Driven two-mode Jaynes–Cummings model with a Kerr term: fifth level of a sector

A doublet (σz = ±1, σ₊ = σ₋† = |↑⟩⟨↓|) couples to untruncated oscillators a and b. In units of a's quantum,
H = a†a + b†b + σz + 0.05a†²a² + 0.4(abσ₊ + a†b†σ₋) + (σ₊ + σ₋).
Enclose the fifth-lowest eigenvalue E among the states that H connects to |0,0,↓⟩ (no quanta in a, none in b).

Bounds are rounded outwards (lower ones down, upper ones up). Gaps come from the printed numbers.

abσ₊ annihilates |0,0,↓⟩, and σ₊ and a†b†σ₋ alternately generate |0,0,↓⟩, |0,0,↑⟩, |1,1,↓⟩, |1,1,↑⟩, |2,2,↓⟩, …. In this chain d(n) = ⟨n|H|n⟩ and β(n) = ⟨n−1|H|n⟩², counting sites from 0.
|j,j,↓⟩: d(2j) = j + j − 1 + 0.05j(j−1) = 0.05j² + 1.95j − 1, β(2j) = 0.16j².
|j,j,↑⟩: d(2j+1) = j + j + 1 + 0.05j(j−1) = 0.05j² + 1.95j + 1, β(2j+1) = 1.
Thus d = −1, 1, 1, 3, 3.1, 5.1, 5.3, 7.3, … and β = 0, 1, 0.16, 1, 0.64, 1, 1.44, 1, ….

For any weight q > 0, a link can lower the energy by at most qψ(n)² + (β/q)ψ(n−1)², by a completed square. So H ≥ diag R, with R(n) = d(n) − q(n) − β(n+1)/q(n+1) and q(0) = 0. For the tail, q(2j) = 0.32j and q(2j+1) = 1.6 give
R(2j) = 0.05j² + 1.95j − 1 − 0.32j − 0.625 = 0.05j² + 1.63j − 1.625,
R(2j+1) = 0.05j² + 1.95j + 1 − 1.6 − 0.5(j+1) = 0.05j² + 1.45j − 1.1.
Beyond site 10, R(n) ≥ R(11) = 7.4 ≥ x = 3.613, so there the pivots of H − x, eliminated inwards by p(n) = d(n) − x − β(n+1)/p(n+1), are at least q(n). From q(11) = 1.6, rounding down:
p(10): 6.387 − 1/1.6 → 5.762
p(9): 5.987 − 4/5.762 → 5.292
p(8): 3.987 − 1/5.292 → 3.798
p(7): 3.687 − 2.56/3.798 → 3.012
p(6): 1.687 − 1/3.012 → 1.354
p(5): 1.487 − 1.44/1.354 → 0.423
p(4): −0.513 − 1/0.423 → −2.878
p(3): −0.613 + 0.64/2.878 → −0.391
p(2): −2.613 + 1/0.391 → −0.056
p(1): −2.613 + 0.16/0.056 → 0.244
p(0): −4.613 − 1/0.244 → −8.712
With four negative pivots, Sylvester's law of inertia allows at most four levels below x, so E ≥ 3.613.

Cutting the chain after site 10 can only raise each level (Ritz). At x = 3.615, rounding up:
p(10): 6.385 → 6.385
p(9): 5.985 − 4/6.385 → 5.359
p(8): 3.985 − 1/5.359 → 3.799
p(7): 3.685 − 2.56/3.799 → 3.012
p(6): 1.685 − 1/3.012 → 1.353
p(5): 1.485 − 1.44/1.353 → 0.421
p(4): −0.515 − 1/0.421 → −2.89
p(3): −0.615 + 0.64/2.89 → −0.393
p(2): −2.615 + 1/0.393 → −0.07
p(1): −2.615 + 0.16/0.07 → −0.329
p(0): −4.615 + 1/0.329 → −1.575
Five are negative, so E < 3.615.

Likewise, with more digits and enough sites to converge, for levels 1 to 6:
level | uncoupled | lower | upper
1 | −1 | −1.4252 | −1.4251
2 | 1 | 0.4378 | 0.4379
3 | 1 | 1.5051 | 1.5052
4 | 3 | 2.2742 | 2.2743
5 | 3.1 | 3.6143 | 3.6144
6 | 5.1 | 4.2946 | 4.2947
Levels 5 and 6 stay at least 0.680 apart.

Levels 4 to 6 have the mean spacing D ≈ 1.01. Each row is a separate certificate, whose pivots keep more digits than the worked ones.
last site kept | lower (pivots) | upper (chain cut there) | gap/D | time
4 | 2.00 (tail) | 4.03 | 2.0 | 4 ms
5 | 3.48 | 3.81 | 0.33 | 4 ms
7 | 3.565 | 3.625 | 0.059 | 4 ms
8 | 3.6126 | 3.6150 | 0.0024 | 4 ms
10 | 3.6143501 | 3.6143579 | 7.7e-6 | 4 ms
12 | 3.6143563966 | 3.6143564063 | 9.6e-9 | 4 ms
(tail): set by the least R further out.

The uncertified eigenvector's largest weights are 49% on |1,1,↑⟩, 21% on |2,2,↑⟩ and 17% on |3,3,↓⟩, with ⟨a†a⟩ ≈ 1.62, ⟨b†b⟩ ≈ 1.62 and ⟨σz⟩ ≈ 0.437.